Handy–Bessis bounds for a linear rotor in the potential 50 cos θ − 10 cos²θ − 5 cos³θ, with M = 1

A linear rigid rotor at an angle θ to a field has H = J² + V, with V = 50 cos θ − 10 cos²θ − 5 cos³θ, in units of its rotational constant. Its angular momentum about the field is M = 1, and J is not truncated. Bound the lowest level of this sector, E₀.

Bounds, including derived ones, are rounded outwards (lower ones down, upper ones up). Widths and widening factors come from the printed numbers, and keep two significant digits.

Let z = cos θ, with a prime for d/dz. The lowest state has no node, so μₜ = ∫zᵗ Gψ dz, with G = (1 − z²)^(1/2), are the moments of a positive measure. For a test function Gh, (H − E)Gh = GR with
  R = (z² − 1)h″ + 4zh′ + (−5z³ − 10z² + 50z + 2 − E)h.
At E = E₀, ∫GRψ dz = 0. Taking h = zᵗ gives
  −5μₜ₊₃ − 10μₜ₊₂ + 50μₜ₊₁ + [(t + 1)(t + 2) − E]μₜ − t(t − 1)μₜ₋₂ = 0
With μ₀ = 1, in terms of E, μ₁ and μ₂,
  μ₃ = 0.4 − 0.2E + 10μ₁ − 2μ₂
  μ₄ = −0.8 + 0.4E − 18.8μ₁ − 0.2Eμ₁ + 14μ₂
  μ₅ = 5.2 − 2.8E + 137.6μ₁ + 0.4Eμ₁ − 45.6μ₂ − 0.2Eμ₂
  μ₆ = −16.8 + 8.72E + 0.04E² − 424.4μ₁ − 4.8Eμ₁ + 223.2μ₂ + 0.8Eμ₂

Their Hankel matrix must be positive, also when weighted by 1 − z². For instance,
  μ₂μ₄ − μ₃² = −0.16 + 0.16E − 0.04E² − 8μ₁ + 4Eμ₁ + 0.8μ₂ − 0.4Eμ₂ − 100μ₁² + 21.2μ₁μ₂ − 0.2Eμ₁μ₂ + 10μ₂² ≥ 0
Where that fails, some h has R > 0, which the integral above forbids at E₀. At E = −40,
  h = −z³ + 0.9z + 0.53
  h′ = −3z² + 0.9
  h″ = −6z
  R = 5z⁶ + 10z⁵ − 54.5z⁴ − 71.65z³ + 39.7z² + 73.9z + 22.26
R is positive for −1 < z < 1, with minimum 0.081 at z ≈ −0.601. As h > 0 too, the local energy E + R/h exceeds E, and E₀ > −40 (Barta).
At E = −34.38,
  h = −z⁷ + 1.5z⁴ − 0.03z³ + 0.38z² − 0.05z + 0.0252
  h′ = −7z⁶ + 6z³ − 0.09z² + 0.76z − 0.05
  h″ = −42z⁵ + 18z² − 0.18z + 0.76
  R = 5z¹⁰ + 10z⁹ − 50z⁸ − 113.88z⁷ − 14.85z⁶ + 115.4z⁵ + 91.52z⁴ + 17.7426z³ − 3.1276z² − 0.579z + 0.156776
R is positive for −1 < z < 1, with minimum 9.4×10⁻⁴ at z ≈ −0.778. Also h > 0, so E₀ > −34.38.
At E = −30,
  h = z³ + z² + 0.5z + 0.12
  h′ = 3z² + 2z + 0.5
  h″ = 6z + 2
  R = −5z⁶ − 15z⁵ + 37.5z⁴ + 94.4z³ + 65.8z² + 18z + 1.84
R is positive for −1 < z < 1, with minimum 0.038 at z ≈ −0.710. Here h changes sign at z ≈ −0.479. Kept only where h < 0, so that hR < 0, the test function is a trial state of energy below E, so E₀ < −30.
At E = −34,
  h = z⁵ + z⁴ + 0.8z³ + 0.2z² + 0.1z + 0.016
  h′ = 5z⁴ + 4z³ + 2.4z² + 0.4z + 0.1
  h″ = 20z³ + 12z² + 4.8z + 0.4
  R = −5z⁸ − 15z⁷ + 36z⁶ + 117z⁵ + 101.5z⁴ + 32.12z³ + 2.04z² + 0.176
R is positive for −1 < z < 1, with minimum 0.012 at z ≈ −0.441. Here h changes sign at z ≈ −0.188, so E₀ < −34.
The table has the best bounds found as more moments are used, each with an exactly checked h. Diagonalization guides the search for E. The interval's width is relative to the first excitation energy in this sector, E₁ − E₀ ≈ 19.6.

moments up to | matrix size | E₀ | width | seconds
z⁴ | 3 | [−51.1, 2.1] | 2.7 | 0.04
z⁶ | 4 | [−39.5, −31.2] | 0.42 | 0.04
z⁸ | 5 | [−35.0, −34.09] | 0.046 | 0.05
z¹⁰ | 6 | [−34.373, −34.336] | 0.0019 | 0.03
z¹² | 7 | [−34.34811, −34.34761] | 2.6×10⁻⁵ | 0.06
z¹⁴ | 8 | [−34.3477800, −34.347771] | 4.6×10⁻⁷ | 0.06
z¹⁶ | 9 | [−34.3477768, −34.3477764] | 2.0×10⁻⁸ | 0.08

With moments up to z⁸: leaving out the matrix weighted by 1 − z² widens the interval to [−68.8, 29.9], by a factor of 110, partly because the search misses an excluded range of E nearer E₀.

Let E* be the lowest level for M = 2. With test functions (1 − z²) h,
  R = (z² − 1)h″ + 6zh′ + (−5z³ − 10z² + 50z + 6 − E)h
  −5μₜ₊₃ − 10μₜ₊₂ + 50μₜ₊₁ + [(t + 2)(t + 3) − E]μₜ − t(t − 1)μₜ₋₂ = 0
  μ₃ = 1.2 − 0.2E + 10μ₁ − 2μ₂
  μ₄ = −2.4 + 0.4E − 17.6μ₁ − 0.2Eμ₁ + 14μ₂
  μ₅ = 16.4 − 2.8E + 135.2μ₁ + 0.4Eμ₁ − 44μ₂ − 0.2Eμ₂
At E = −24.3,
  h = −z⁵ + 0.5z³ + 0.8z² + 0.2z + 0.07
  h′ = −5z⁴ + 1.5z² + 1.6z + 0.2
  h″ = −20z³ + 3z + 1.6
  R = 5z⁸ + 10z⁷ − 52.5z⁶ − 89.3z⁵ + 16z⁴ + 84.8z³ + 44.74z² + 7.76z + 0.521
R is positive for −1 < z < 1, with minimum 0.016 at z ≈ −0.634. Also h > 0, so E* > −24.3.
At E = −22.7,
  h = z⁵ + 0.3z³ − 0.2z² + 0.09z − 0.002
  h′ = 5z⁴ + 0.9z² − 0.4z + 0.09
  h″ = 20z³ + 1.8z − 0.4
  R = −5z⁸ − 10z⁷ + 48.5z⁶ + 76.7z⁵ + 16.55z⁴ − 15.08z³ − 4.02z² + 1.223z + 0.3426
R is positive for −1 < z < 1, with minimum 0.0048 at z ≈ −0.317. Here h changes sign at z ≈ 0.0234, so E* < −22.7.
Moments up to z¹⁶ put E* in [−23.1122157, −23.1122153], and E* − E₀ in [11.2355607, 11.2355615].